Building Bazley's bound for ¹Σ⁺, ³Σ⁺ and ³Π in CH₃⁷⁺ (line, R = 1 bohr)

Two electrons move in the continuum around fixed nuclei: H(1), C, H(2) and H(3) lie on a line in that order, with spacing R, where R = 1. In atomic units Ĥ = h₁ + h₂ + 1/r₁₂, with h = −∇²/2 − 1/r_H(1) − 6/r_C − 1/r_H(2) − 1/r_H(3). Energies omit the nuclear repulsion, 1/1 + 2·6/1 + 1/2 + 6/2 + 1/3 ≈ 16.833. The point group is C∞v, of whose rotations about the z axis only multiples of 45° are used to sort the states. In each of the sectors ¹Σ⁺ (totally symmetric), ³Σ⁺ and ³Π (transforming like x), the levels are E₀ ≤ E₁ ≤ …, with each multiplet counted once. Which configurations carry the lower bound on E₀?

Bounds are rounded outwards (lower ones down, upper ones up). Gaps and percentages come from the printed numbers.

The states of h below −3.3 are counted by the eigenvalues above 1 of its Birman–Schwinger kernel. Expanding that in 1540 Sturmians, with a bound on the rest, shows that eigenvalue number 15 is at most 0.938, so there are only 14: 6×σ + 3×π + δ. Gaussian orbitals |i⟩ approximate those, and 7×σ + 3×π + δ more, marked °, allow for correlation. Bounds on their residuals prove h ≥ Σ eᵢ|i⟩⟨i| − 3.3(1 − P), where P projects on all 29. These are the main ones used below, with their radius about the centre of charge, their mean inverse distance from each kind of centre (which shows where they sit) and their e:

orbital | √⟨r²⟩ | ⟨1/r_H(1)⟩ | ⟨1/r_C⟩ | ⟨1/r_H(2)⟩ | ⟨1/r_H(3)⟩ | e
1σ | 0.364 | 1.00 | 6.00 | 1.00 | 0.50 | −20.505
2σ | 0.849 | 0.90 | 1.48 | 1.58 | 0.67 | −7.484
3σ | 1.09 | 1.37 | 1.56 | 0.80 | 0.46 | −6.928
1π | 0.876 | 0.86 | 1.58 | 0.88 | 0.49 | −6.700
4σ | 1.5 | 0.62 | 0.90 | 1.18 | 1.14 | −4.672
5σ | 1.7 | 0.95 | 0.84 | 0.80 | 0.63 | −4.021
2π | 1.5 | 0.68 | 0.81 | 0.85 | 0.59 | −3.970
3π | 1.9 | 0.63 | 0.80 | 0.55 | 0.40 | −3.476
6σ | 2.1 | 0.78 | 0.82 | 0.50 | 0.36 | −3.473
7σ° | 1.4 | 0.95 | 1.17 | 0.96 | 0.74 | −2.453
4π° | 1.6 | 0.77 | 1.19 | 0.68 | 0.46 | −1.569
10σ° | 1.7 | 1.05 | 1.21 | 0.72 | 0.43 | −1.232
5π° | 1.1 | 0.84 | 1.61 | 0.99 | 0.51 | −0.844
6π° | 0.61 | 0.97 | 3.95 | 1.00 | 0.50 | 5.548
12σ° | 0.64 | 1.01 | 4.12 | 1.22 | 0.54 | 7.255
13σ° | 0.58 | 1.05 | 9.35 | 0.96 | 0.49 | 12.892

Without repulsion a configuration has its bare energy, the sum of its e. A state with an electron outside P is only known to lie above −20.505 − 3.3 = −23.805, a ceiling on every bound from these orbitals. Bazley's projection restores part of the repulsion: by Cauchy–Schwarz, 1/r₁₂ is at least the operator that is (Q r₁₂ Q)⁻¹ on a set Q of configurations and 0 elsewhere, so that replacement lowers every level. A bound is set either by an eigenvalue of the matrix inside Q or by something left outside. Q starts from the lowest configuration. Each later step adds the lowest one outside if that holds the bound down, and otherwise the one that gains most at that step. The first few give a certificate: with their bare energies D on a diagonal and a rounded matrix M ≥ Q r₁₂ Q, completing squares in D + M⁻¹ − x leaves as many negative ones as there are eigenvalues below x. That is done with the exact M⁻¹ and shown rounded, without terms under 0.0005, and rounding M and x can leave it a little below the table's row for the same configurations. The conclusions use each table's last row, and not these short certificates.

¹Σ⁺ has 13·14/2 (σ⊗σ) + 6·7/2 (π⊗π) + 2·3/2 (δ⊗δ) = 115 configurations. From above, 128 correlated Gaussians give −37.4086, which leaves 3.6014 to recover from bare (1σ)².

added to Q | its bare energy | bound set by | E₀ ≥ | recovered
(1σ)² | −20.505 − 20.505 = −41.010 | Q's matrix | −38.268 | 76.1%
1σ 3σ | −20.505 − 6.928 = −27.433 | Q's matrix | −38.190 | 78.3%
1σ 13σ° | −20.505 + 12.892 = −7.613 | Q's matrix | −38.106 | 80.6%
1σ 10σ° | −20.505 − 1.232 = −21.737 | Q's matrix | −38.054 | 82.1%
1σ 6σ | −20.505 − 3.473 = −23.978 | Q's matrix | −37.975 | 84.3%
(6π°)² | 5.548 + 5.548 = 11.096 | Q's matrix | −37.956 | 84.8%
1π 6π° | −6.700 + 5.548 = −1.152 | Q's matrix | −37.940 | 85.2%
all 115 |  | Q's matrix | −37.672 | 92.7%

For the first three, with x = −38.118:

rows of M | rows of M⁻¹, to four decimals | diagonal of D + M⁻¹ − x
0.366  −0.103  −0.063 | 2.9101  0.3444  0.4699 | 0.0181
−0.103  0.963  −0.068 | 0.3444  1.0906  0.2179 | 11.7756
−0.063  −0.068  0.440 | 0.4699  0.2179  2.3737 | 32.8787

The quadratic form is about 32.879(v₃ + 0.014v₁ + 0.007v₂)² + 11.774(v₂ + 0.029v₁)² + 0.0014v₁². Outside Q nothing is below 1σ 2σ at −27.989, so E₀ ≥ −38.118, against the table's −38.106.

³Σ⁺ has 13·12/2 (σ⊗σ) + 6·5/2 (π⊗π) + 2·1/2 (δ⊗δ) = 94 configurations. From above, 256 correlated Gaussians give −26.7296, which leaves 1.2594 to recover from bare 1σ 2σ.

added to Q | its bare energy | bound set by | E₀ ≥ | recovered
1σ 2σ | −20.505 − 7.484 = −27.989 | 1σ 3σ | −27.433 | 44.1%
1σ 3σ | −20.505 − 6.928 = −27.433 | Q's matrix | −26.888 | 87.4%
1σ 5σ | −20.505 − 4.021 = −24.526 | Q's matrix | −26.862 | 89.5%
1σ 4σ | −20.505 − 4.672 = −25.177 | Q's matrix | −26.846 | 90.8%
1σ 7σ° | −20.505 − 2.453 = −22.958 | Q's matrix | −26.821 | 92.7%
2σ 3σ | −7.484 − 6.928 = −14.412 | Q's matrix | −26.813 | 93.4%
1σ 12σ° | −20.505 + 7.255 = −13.250 | Q's matrix | −26.805 | 94.0%
all 94 |  | Q's matrix | −26.744 | 98.9%

For the first three, with x = −26.863:

rows of M | rows of M⁻¹, to four decimals | diagonal of D + M⁻¹ − x
0.906  −0.048  −0.206 | 1.1403  0.0529  0.1486 | 0.0143
−0.048  0.982  0.019 | 0.0529  1.0210  −0.0054 | 0.4510
−0.206  0.019  1.574 | 0.1486  −0.0054  0.6548 | 2.9918

The quadratic form is about 2.992(v₃ + 0.050v₁ − 0.002v₂)² + 0.451(v₂ + 0.118v₁)² + 0.0007v₁². Outside Q nothing is below 1σ 4σ at −25.177, so E₀ ≥ −26.863, against the table's −26.862.

³Π has 13·6 (σ⊗π) + 6·2 (π⊗δ) = 90 configurations. From above, 256 correlated Gaussians give −25.8508, which leaves 1.3542 to recover from bare 1σ 1π.

added to Q | its bare energy | bound set by | E₀ ≥ | recovered
1σ 1π | −20.505 − 6.700 = −27.205 | Q's matrix | −26.030 | 86.8%
1σ 3π | −20.505 − 3.476 = −23.981 | Q's matrix | −25.991 | 89.6%
1σ 4π° | −20.505 − 1.569 = −22.074 | Q's matrix | −25.957 | 92.2%
1σ 6π° | −20.505 + 5.548 = −14.957 | Q's matrix | −25.943 | 93.2%
3σ 1π | −6.928 − 6.700 = −13.628 | Q's matrix | −25.935 | 93.8%
1σ 2π | −20.505 − 3.970 = −24.475 | Q's matrix | −25.929 | 94.2%
1σ 5π° | −20.505 − 0.844 = −21.349 | Q's matrix | −25.925 | 94.5%
all 90 |  | Q's matrix | −25.868 | 98.7%

For the first three, with x = −25.959:

rows of M | rows of M⁻¹, to four decimals | diagonal of D + M⁻¹ − x
0.852  −0.250  −0.136 | 1.2746  0.2324  0.2047 | 0.0286
−0.250  1.762  −0.444 | 0.2324  0.6612  0.2407 | 2.6392
−0.136  −0.444  1.351 | 0.2047  0.2407  0.8399 | 4.7249

The quadratic form is about 4.725(v₃ + 0.043v₁ + 0.051v₂)² + 2.627(v₂ + 0.085v₁)² + 0.0010v₁². Outside Q nothing is below 1σ 2π at −24.475, so E₀ ≥ −25.959, against the table's −25.957.

Taking out of the full Q every configuration with an orbital of one symmetry lowers the bounds by:

orbitals | ¹Σ⁺ | ³Σ⁺ | ³Π
σ | 3.338 (to bare (1σ)²) | 1.245 (to bare 1σ 2σ) | 1.337 (to bare 1σ 1π)
π | 0.103 | 0.013 | 1.337 (to bare 1σ 1π)
δ | 0.002 | under 0.001 | 0.015

The full bounds took 19 s. In the vector that attains each (uncertified), the slack comes from the projected repulsion and from replacing h by e. Those two parts reach from the unrounded bound up to that vector's own true energy, and so need not add up to the gap to the Gaussians' upper bound. That gap is also given relative to the ionization energy (the ion's ground energy, from a separate trial function, less this level's upper bound: −20.501 + 37.408 = 16.907 for ¹Σ⁺, −20.501 + 26.729 = 6.228 for ³Σ⁺, −20.501 + 25.850 = 5.349 for ³Π).

sector | leading weights | true − projected repulsion | ⟨h₁ + h₂⟩ − bare | gap
¹Σ⁺ | (1σ)² 0.995, 1σ 3σ 0.0025 | 3.5088 − 3.2437 = 0.2651 | 0.0142 | 0.2634 (1.6%)
³Σ⁺ | 1σ 2σ 0.964, 1σ 3σ 0.021, 1σ 4σ 0.0067 | 1.1880 − 1.1798 = 0.0082 | 0.0076 | 0.0144 (0.23%)
³Π | 1σ 1π 0.984, 1σ 3π 0.011, 1σ 4π° 0.0023 | 1.2880 − 1.2759 = 0.0121 | 0.0072 | 0.0172 (0.32%)